Sturmian bounds for HeH₇⁸⁺ as a piece of the simple cubic lattice

Nuclei 1–8, of charges 1, 1, 1, 2, 1, 1, 1, 1, are fixed at (0,0,1), (0,1,0), (0,1,1), (0,2,1), (1,1,1), (1,2,1), (1,2,2) and (2,2,1). An electron in ℝ³, at distances r₁, …, r₈ from them, has H = −½Δ − 1/r₁ − 1/r₂ − 1/r₃ − 2/r₄ − 1/r₅ − 1/r₆ − 1/r₇ − 1/r₈ in atomic units. We enclose its ground energy E.

Bounds are rounded outwards (lower ones down, upper ones up), and the ratios Mv/v up for E's lower bound and down for its upper one. Gaps and percentages of −E come from the printed bounds.

The point group C₂ makes the sites within {1,8}, {2,7} and {3,6} equivalent. The table gives the distances Rᵢⱼ, the potential of the other charges Zⱼ, and ⟨H⟩ (rounded up) in each nucleus's own 1s orbital. Distances, overlaps and matrices are shown rounded, but used unrounded.
site | to 1 | to 2 | to 3 | to 4 | to 5 | to 6 | to 7 | to 8 | Σ Zⱼ/Rᵢⱼ | 1s energy
1 | 0 | 1.41 | 1 | 2 | 1.41 | 2.24 | 2.45 | 2.83 | 4.62 | −4.56
2 | 1.41 | 0 | 1 | 1.41 | 1.41 | 1.73 | 2.45 | 2.45 | 5.22 | −4.97
3 | 1 | 1 | 0 | 1 | 1 | 1.41 | 1.73 | 2.24 | 6.73 | −5.71
4 | 2 | 1.41 | 1 | 0 | 1.41 | 1 | 1.41 | 2 | 5.12 | −6.98
5 | 1.41 | 1.41 | 1 | 1.41 | 0 | 1 | 1.41 | 1.41 | 6.24 | −5.59
Site 4 gives E ≤ −6.98, and merging all 9 units of charge gives E ≥ −40.5.

In the inner product of −½Δ + k²/2, k/rᵢ = Σₙ Pᵢₙ/n, where Pᵢₙ projects on the n² Sturmians of shell n about site i (hydrogen orbitals, all with exponent k). So H ≥ −k²/2 exactly when K = Σ ZᵢPᵢₙ/n is at most k (Birman–Schwinger). Past shell N, replacing 1/n by 1/(N+1) raises K and gives a lower bound on E, while replacing it by 0 gives an upper bound. As Σₙ Pᵢₙ = 1, either leaves a finite matrix.

For N = 1, K ≤ 4.5 + ½Σ ZᵢPᵢ₁, and that sum's nonzero eigenvalues are those of Mᵢⱼ = S(Rᵢⱼ)Zⱼ, with the overlap S(R) = (1+kR)e^(−kR). For a positive v, the top one lies between the least and greatest (Mv)ᵢ/vᵢ (Collatz–Wielandt). At k = 5.6, S(1) = 0.024, S(1.41) = 0.0032, S(1.73) = 0.00066 and the rest are under 0.0005. Here are M, with its columns summed over equivalent sites, and a v:
M | 1,8 | 2,7 | 3,6 | 4 | 5 | v | Mv/v
1 | 1.000 | 0.003 | 0.024 | <0.001 | 0.003 | 1 | 1.032
2 | 0.003 | 1.000 | 0.025 | 0.006 | 0.003 | 1 | 1.039
3 | 0.024 | 0.025 | 1.003 | 0.049 | 0.024 | 1 | 1.126
4 | <0.001 | 0.006 | 0.049 | 2 | 0.003 | 1 | 2.059
5 | 0.006 | 0.006 | 0.049 | 0.006 | 1 | 1 | 1.069
So K ≤ 4.5 + 2.059/2 ≤ 5.6, and E ≥ −15.68.
For the upper bound, K ≥ Σ ZᵢPᵢ₁. At k = 2.5, S(1) = 0.287, S(1.41) = 0.132, S(1.73) = 0.070, S(2) = 0.040, S(2.24) = 0.025, S(2.45) = 0.016 and S(2.83) = 0.0069. Here are M, with its columns summed over equivalent sites, and a v:
M | 1,8 | 2,7 | 3,6 | 4 | 5 | v | Mv/v
1 | 1.007 | 0.148 | 0.312 | 0.081 | 0.132 | 2 | 2.555
2 | 0.148 | 1.016 | 0.357 | 0.264 | 0.132 | 3 | 2.502
3 | 0.312 | 0.357 | 1.132 | 0.575 | 0.287 | 5 | 2.505
4 | 0.081 | 0.264 | 0.575 | 2 | 0.132 | 7 | 2.622
5 | 0.264 | 0.264 | 0.575 | 0.264 | 1 | 4 | 2.511
So K reaches 2.502 ≥ 2.5, and E ≤ −3.125.

More shells, with k tuned, give these bounds in interval arithmetic. Only functions invariant under C₂ are needed, as the ground state is positive.
N | functions | tail 9/(N+1) | lower | upper | gap/(−E) | time
1 | 5 | 9/2 | −15.2 | −3.2 | 158% | 40 ms
2 | 21 | 3 | −9.62 | −5.00 | 61% | 30 ms
3 | 58 | 9/4 | −8.11 | −6.39 | 23% | 30 ms
4 | 122 | 9/5 | −7.78 | −7.14 | 8.4% | 50 ms
6 | 367 | 9/7 | −7.66 | −7.54 | 1.6% | 0.2 s
8 | 820 | 1 | −7.637 | −7.589 | 0.63% | 1.1 s
10 | 1545 | 9/11 | −7.629 | −7.603 | 0.34% | 5.1 s
From N = 6 to 10 the gap falls like N^−3.0. The upper bound passes site 4's −6.98 by N = 4. An uncertified Ritz calculation in 389 Gaussians gives −7.619.

A cut only misprices the weight beyond it. Here, uncertified, are the N = 10 trial state's weights ⟨Pᵢₙ⟩ in percent, the Gaussians' ⟨1/rᵢ⟩ = −∂E/∂Zᵢ, and the same derivative of the N = 2 lower bound.
site | n=1 | 2 | 3 | 4 | 5 | 6 | n>6 | ⟨1/rᵢ⟩ | at N=2
1 | 0.8 | 5.1 | 17.7 | 30.3 | 26.2 | 11.3 | 8.6 | 0.605 | 1.35
2 | 3.1 | 15.0 | 33.8 | 31.9 | 10.7 | 2.2 | 3.3 | 0.796 | 1.37
3 | 18.1 | 36.1 | 31.9 | 9.9 | 1.7 | 0.8 | 1.5 | 1.21 | 1.50
4 | 41.9 | 34.1 | 18.7 | 4.4 | 0.4 | 0.2 | 0.3 | 1.65 | 3.96
5 | 10.9 | 29.2 | 35.6 | 16.7 | 3.1 | 1.6 | 2.9 | 1.04 | 1.39
So ⟨−½Δ⟩ ≈ −7.619 + 2×0.605 + 2×0.796 + 2×1.21 + 2×1.65 + 1.04 ≈ 1.9. Cutting only some sites from 8 shells to 2 drops the lower bound from −7.637 to −8.222 for {1,8} (7.7% of −E), −7.946 for {2,7} (4.1%), −7.740 for {3,6} (1.4%), −7.724 for {5} (1.1%) and −7.668 for {4} (0.41%).

Changing the charge of {3,6}, at N = 8:
charge | E
0.25 | [−5.903, −5.850]
0.5 | [−6.463, −6.412]
0.75 | [−7.040, −6.992]
1 | [−7.637, −7.589]
1.25 | [−8.254, −8.206]
1.5 | [−8.896, −8.843]
E is concave in it, with slope −2⟨1/r₃⟩. So the chords from 1 to 0.5 and 1.5 prove 1.1 ≤ ⟨1/r₃⟩ ≤ 1.31.